One- and two-photon Jaynes–Cummings model with a Kerr term: lowest level of a sector

A doublet (σz = ±1, σ₊ = σ₋† = |↑⟩⟨↓|) couples to an untruncated oscillator a. In units of a's quantum,
H = a†a + 0.1σz + 0.25a†²a² + 0.2(a²σ₊ + a†²σ₋) + 0.6(aσ₊ + a†σ₋).
Enclose the lowest energy E among the states that H connects to |1,↓⟩ (one quantum).

Bounds are rounded outwards (lower ones down, upper ones up). Gaps, misses and percentage errors come from the printed numbers.

a²σ₊ annihilates |1,↓⟩, and aσ₊ and a†²σ₋ alternately generate |1,↓⟩, |0,↑⟩, |2,↓⟩, |1,↑⟩, |3,↓⟩, …. In this chain d(n) = ⟨n|H|n⟩ and β(n) = ⟨n−1|H|n⟩², counting sites from 0.
|j+1,↓⟩: d(2j) = (j+1) − 0.1 + 0.25j(j+1) = 0.25j² + 1.25j + 0.9, β(2j) = 0.04j(j+1).
|j,↑⟩: d(2j+1) = 0.25j² + 0.75j + 0.1, β(2j+1) = 0.36(j+1).
Thus d = 0.9, 0.1, 2.4, 1.1, 4.4, 2.6, 6.9, 4.6, … and β = 0, 0.36, 0.08, 0.72, 0.24, 1.08, 0.48, 1.44, ….

For any weight q > 0, a link can lower the energy by at most qψ(n)² + (β/q)ψ(n−1)², by a completed square. So H ≥ diag R, with R(n) = d(n) − q(n) − β(n+1)/q(n+1) and q(0) = 0. The weights q(2j) = 0.64(j+1) and q(2j+1) = 0.32(j+1) give, for n ≥ 1,
R(2j) = 0.25j² + 1.25j + 0.9 − 0.64(j+1) − 1.125 = 0.25j² + 0.61j − 0.865,
R(2j+1) = 0.25j² + 0.75j + 0.1 − 0.32(j+1) − 0.0625(j+1) = 0.25j² + 0.3675j − 0.2825.
So R = −0.225, −0.2825, −0.005, 0.335, 1.355, … and E ≥ R(1) = −0.2825.

Now keep sites 0 to 4 exact. For the tail, q(2j) = 1.25(j+1) and q(2j+1) = 0.625(j+1) give, for n ≥ 1,
R(2j) = 0.25j² + 1.25j + 0.9 − 1.25(j+1) − 0.576 = 0.25j² − 0.926,
R(2j+1) = 0.25j² + 0.75j + 0.1 − 0.625(j+1) − 0.032(j+1) = 0.25j² + 0.093j − 0.557.
Beyond site 4, R(n) ≥ R(5) = 0.629 ≥ x = −0.252, so there the pivots of H − x, eliminated inwards by p(n) = d(n) − x − β(n+1)/p(n+1), are at least q(n). From q(5) = 1.875, rounding down:
p(4): 4.652 − 1.08/1.875 → 4.076
p(3): 1.352 − 0.24/4.076 → 1.293
p(2): 2.652 − 0.72/1.293 → 2.095
p(1): 0.352 − 0.08/2.095 → 0.313
p(0): 1.152 − 0.36/0.313 → 0.001
All are positive, so E ≥ −0.252. The state ψ = (10, −20, 3, −2) has Σψ² = 513 and Σdψ² = 90 + 40 + 21.6 + 4.4 = 156, and the links subtract 2(200√0.36 + 60√0.08 + 6√0.72) ≥ 284.12, so ⟨H⟩ ≤ (156 − 284.12)/513 ≤ −0.249.

The coupling lowers the level by S = d(1) − E ≈ 0.351. Each row is a separate certificate, whose pivots keep more digits than the worked ones.
last site kept | lower (pivots) | upper (chain cut there) | gap/S | time
1 | −0.68 (tail) | −0.22 | 1.3 | 4 ms
2 | −0.2513 | −0.2447 | 0.019 | 3 ms
3 | −0.25102 | −0.25064 | 0.0011 | 4 ms
4 | −0.250985 | −0.250940 | 1.3e-4 | 5 ms
5 | −0.2509693 | −0.2509682 | 3.1e-6 | 4 ms
6 | −0.250969024 | −0.250968957 | 1.9e-7 | 5 ms
(tail): set by the least R further out.

The bound −0.2825 misses by 9.0% of S, of which 63% is ⟨R⟩ − R(1) and 37% the dropped squares. Uncertified, ⟨a†a⟩ ≈ 0.244 and ⟨σz⟩ ≈ 0.553.

Second-order perturbation theory about site 1 gives 0.1 − 0.36/0.8 − 0.08/2.3 ≈ −0.385, which is too low by 38% of S.

With the couplings scaled by λ, new round weights, and the miss and S taken from each row's upper bound:
λ | bound from the least R | E | its miss/S
0.25 | 0.06600 | [0.07068, 0.07069] | 16%
0.5 | −0.01600 | [−0.00804, −0.00803] | 7.4%
1.5 | −0.6125 | [−0.5529, −0.5528] | 9.1%
2 | −1.000 | [−0.896, −0.895] | 11%
3 | −2.200 | [−1.732, −1.731] | 26%